Bounds along a uniform stretch of Li₂H⁵⁺ (isosceles triangle with apex angle 90°)

Two electrons move in the continuum around fixed nuclei: Li(1) and H are each a distance R from Li(2), at an angle of 90°. In atomic units Ĥ = h₁ + h₂ + 1/r₁₂ + 14.1213…/R, with h = −∇²/2 − 3/r_Li(1) − 3/r_Li(2) − 1/r_H, and the last term of Ĥ is the Coulomb energy among the centres. The point group is Cs, with Li(1) at (0.59, 0, 0)R, Li(2) at (−0.38, −0.24, 0)R and H at (−0.62, 0.73, 0)R. Enclose the lowest singlet and triplet at R = 0.6, 1 and 2, and the two-electron levels between those sizes.

Bounds are rounded outwards (lower ones down, upper ones up), with a²L rounded down and the tangents' coefficients up. Gaps come from the printed numbers.

Certified lower bounds on the lowest few levels of h are:

R | 1a′ | 2a′ | 3a′ | 4a′ | 1a″
0.6 | −11.890 | −7.177 | −5.419 | −4.159 | −4.968
1 | −9.097 | −7.157 | −4.643 | −3.538 | −4.218
2 | −6.567 | −6.329 | −3.380 | −3.168 | −3.090

The electrons' repulsion is positive, so filling those levels gives a lower bound, called bare. Bazley's bound restores part of the repulsion, by the Cauchy–Schwarz inequality 1/r₁₂ ≥ (Q r₁₂ Q)⁻¹ on a set Q of orbital pairs. Correlated Gaussians give the upper bound. If that lies below Bazley's bound ρ on the next level of the same symmetry (or a later one, if several are treated together), their residual, weighted by the inverse kinetic energy, gives a third lower bound (Temple and Lehmann). The lowest singlet has no node and so is totally symmetric, while for other spins the lower bounds are taken over every symmetry and Gaussians are tried in the likeliest. The leading configurations' weights are uncertified. These first tables omit the Coulomb energy among the centres, and give in brackets the gap to the upper bound as a share of the trial function's mean electron repulsion W.

R | lowest singlet found | W | bare | Bazley | ρ | best enclosure
0.6 | ¹A′ (1a′)² 99% | 1.907 | −23.780 | −21.900 (6.7%) | −17.259 | [−21.7729444, −21.7728909] (0.0028%)
1 | ¹A′ (1a′)² 97% | 1.372 | −18.194 | −16.780 (5.8%) | −14.561 | [−16.700261, −16.700145] (0.0085%)
2 | ¹A′ (1a′)² 48%, 1a′ 2a′ 30% | 0.544 | −13.134 | −12.416 (3.3%) | −11.448 | [−12.3978800, −12.3977863] (0.017%)

R | lowest triplet found | W | bare | Bazley | ρ | best enclosure
0.6 | ³A′ 1a′ 2a′ over 99% | 1.217 | −19.067 | −17.846 (2.2%) | −16.229 | [−17.819105, −17.818682] (0.035%)
1 | ³A′ 1a′ 2a′ over 99% | 0.942 | −16.254 | −15.309 (2.5%) | −12.887 | [−15.2854930, −15.2854217] (0.0076%)
2 | ³A′ 1a′ 2a′ over 99% | 0.513 | −12.896 | −12.381 (3.1%) | −9.344 | [−12.3651351, −12.3651167] (0.0036%)

R | triplet − singlet with Bazley's bounds | with the best
0.6 | [3.9268909, 4.081318] | [3.9537859, 3.9542624]
1 | [1.391145, 1.4945783] | [1.4146520, 1.4148393]
2 | [0.0167863, 0.0508833] | [0.0326512, 0.0327633]

Scaling lengths by R turns R²Ĥ into a kinetic energy plus R times a fixed potential, so for the total energy R²E is concave. At each size a, adding the centres' unrounded energy gives totals L ≤ E ≤ U. Chords of a²L bound R²E from below, and the trial function, of kinetic energy T, gives the tangent a²T + a(U − T)R from above. U is raised by 0.0001, which covers the rounding of T for R ≥ a/2.

a | singlet [L, U] | T | a²L | tangent | halfway to the next size
0.6 | [1.7625, 1.7628] | 10.8230 | 0.6345 | 3.8963 − 5.4361R | E(0.8) ∈ [−1.52, −0.71]
1 | [−2.5790, −2.5787] | 8.0264 | −2.5790 | 8.0264 − 10.6051R | E(1.5) ∈ [−5.4, −3.5]
2 | [−5.3373, −5.3370] | 8.7351 | −21.3492 | 34.9404 − 28.1442R | —

a | triplet [L, U] | T | a²L | tangent | halfway to the next size
0.6 | [5.7164, 5.7170] | 12.7282 | 2.0579 | 4.5822 − 4.2067R | E(0.8) ∈ [0.6, 1.9]
1 | [−1.1642, −1.1640] | 10.4837 | −1.1642 | 10.4837 − 11.6477R | E(1.5) ∈ [−5.0, −3.1]
2 | [−5.3045, −5.3043] | 9.0131 | −21.2180 | 36.0524 − 28.6348R | —